Completing the square for Be₂He₂H¹²⁺ as a piece of the body-centred cubic lattice

Nuclei 1–5, of charges 2, 4, 1, 4, 2, are fixed at (0,0,1), (1,1,0), (1,1,2), (1,1,4) and (2,2,3), in units of 0.6/√3. An electron in ℝ³, at distances r₁, …, r₅ from them, has H = −½Δ − 2/r₁ − 4/r₂ − 1/r₃ − 4/r₄ − 2/r₅ in atomic units. We bound its ground energy E from below by an inequality that holds point by point.

Bounds are rounded outwards (lower ones down, upper ones up). Gaps, and the percentages of them closed, come from the printed numbers.

For any real vector field F, ‖∇ψ + Fψ‖² ≥ 0 shows that E is at least the infimum of W = V + ½div F − ½|F|², V being H's potential. With unit vectors uᵢ pointing away from the nuclei, div uᵢ = 2/rᵢ. So F = 2u₁ + 4u₂ + u₃ + 4u₄ + 2u₅ cancels V exactly, but reaches |F| = 13 far away and proves only E ≥ −84.5.

The point group C₂h makes the sites within {1,5} and {2,4} equivalent. The distances are
site | to 1 | to 2 | to 3 | to 4 | to 5
1 | 0 | 0.6 | 0.6 | 1.15 | 1.2
2 | 0.6 | 0 | 0.693 | 1.39 | 1.15
3 | 0.6 | 0.693 | 0 | 0.693 | 0.6

Keep those cusps but let F = Σ fᵢuᵢ weaken with tᵢ = rᵢ/(rᵢ + 0.8). Then V + ½div F = Σ [(fᵢ − Zᵢ)/rᵢ + ½uᵢ·∇fᵢ], Zᵢ being the charges. Tuning the coefficients, and then searching among round ones nearby, gives
f₁ = 2 − 6.5t₁ − 9.5t₁² + 2.5t₁t₂ + 1.5t₁t₃ + 2t₁t₄ + t₁t₅,
f₂ = 4 − t₂ − 3t₂² + 5t₂t₁ + 4t₂t₃ − t₂t₄ + 1.5t₂t₅,
f₃ = 1 − 6.5t₃ − 6t₃² + 3t₃(t₁+t₅) + 3t₃(t₂+t₄),
and the others by symmetry. Far away every t is 1, so Σ fᵢ = 2×(−7) + 2×9.5 + 0.5 = 5.5 and W = −15.125. At some nearer points, in floating point, with W from the two rounded columns before it:
point | all tᵢ | all fᵢ | V + ½div F | ½F² | W
midway 1–2 | 0.27 0.27 0.42 0.61 0.59 | 0.37 4.41 −0.58 5.17 −3.35 | −15.221 | 1.877 | −17.098
midway 1–3 | 0.27 0.42 0.27 0.53 0.53 | 0.35 4.19 0.21 4.60 −2.60 | −18.057 | 0.771 | −18.828
midway 2–3 | 0.38 0.30 0.30 0.57 0.51 | −0.76 4.43 0.09 4.77 −2.40 | −16.720 | 1.369 | −18.089
midway 1–4 | 0.42 0.53 0.27 0.42 0.49 | −1.10 4.48 0.30 4.57 −1.97 | −16.027 | 1.935 | −17.962
0.8 beyond 1, seen from the centroid | 0.50 0.59 0.64 0.70 0.71 | −1.35 5.56 −0.78 6.23 −4.35 | −6.648 | 9.587 | −16.235
At a nucleus W stays finite, but can depend on the direction of approach: −17.84 ± 1.55 at 1, −18.00 ± 1.36 at 2 and −19.30 at 3. The lowest value that a search finds is −19.55, at the distances 0.62, 0.25, 0.72, 1.4, 1.2 from the nuclei. Points prove nothing between them, so interval arithmetic covers space, up to symmetry, with about 80000 boxes, and proves W ≥ −19.6 in all of them and beyond. Hence E ≥ −19.6.

W is concave in the coefficients, so tuning them is a convex problem. The proved floors below come from unrounded coefficients, tuned with a penalty on their size and a margin far away to spare boxes; the last column is the optimum without those, on sample points and uncertified. If ten million boxes give no proof, the penalty is raised, and the table counts only the last try. Gaps are measured from the top of −18.554 ≤ E ≤ −18.475, which 14 Sturmian shells give in 2.6 s.
terms in fᵢ | coefficients | E ≥ | gap/(−E) | boxes | time | optimum
tᵢ | 3 | −26 | 41% | 6000 | 0.2 s | −25.9
up to tᵢ² | 6 | −22.1 | 20% | 400000 | 0.6 s | −22.0
up to tᵢ⁴ | 12 | −20.8 | 13% | 50000 | 0.7 s | −20.6
up to tᵢ², tᵢtⱼ | 16 | −19.16 | 3.7% | 900000 | 3.4 s | −18.89
up to tᵢ³, tᵢtⱼ | 19 | −18.86 | 2.1% | 10000000 | 33 s | −18.84
up to tᵢ⁴, tᵢtⱼ, tᵢ²tⱼ, tᵢtⱼ² | 42 | −18.79 | 1.7% | 4000000 | 13 s | −18.58

From the optimum −22.0, two more powers of tᵢ close 40% of the gap, and the products tᵢtⱼ instead close 88%. Leaving out one product and its symmetric partners lowers the optimum −18.89 to −19.31 for t₁t₂ (0.6 apart), −19.21 for t₁t₄ (1.15 apart), −19.17 for t₂t₄ (1.39 apart) and −19.07 for t₂t₃ (0.693 apart), but widens the fourth row's optimal gap by under a fifth for t₁t₃ (0.6 apart) or t₁t₅ (1.2 apart).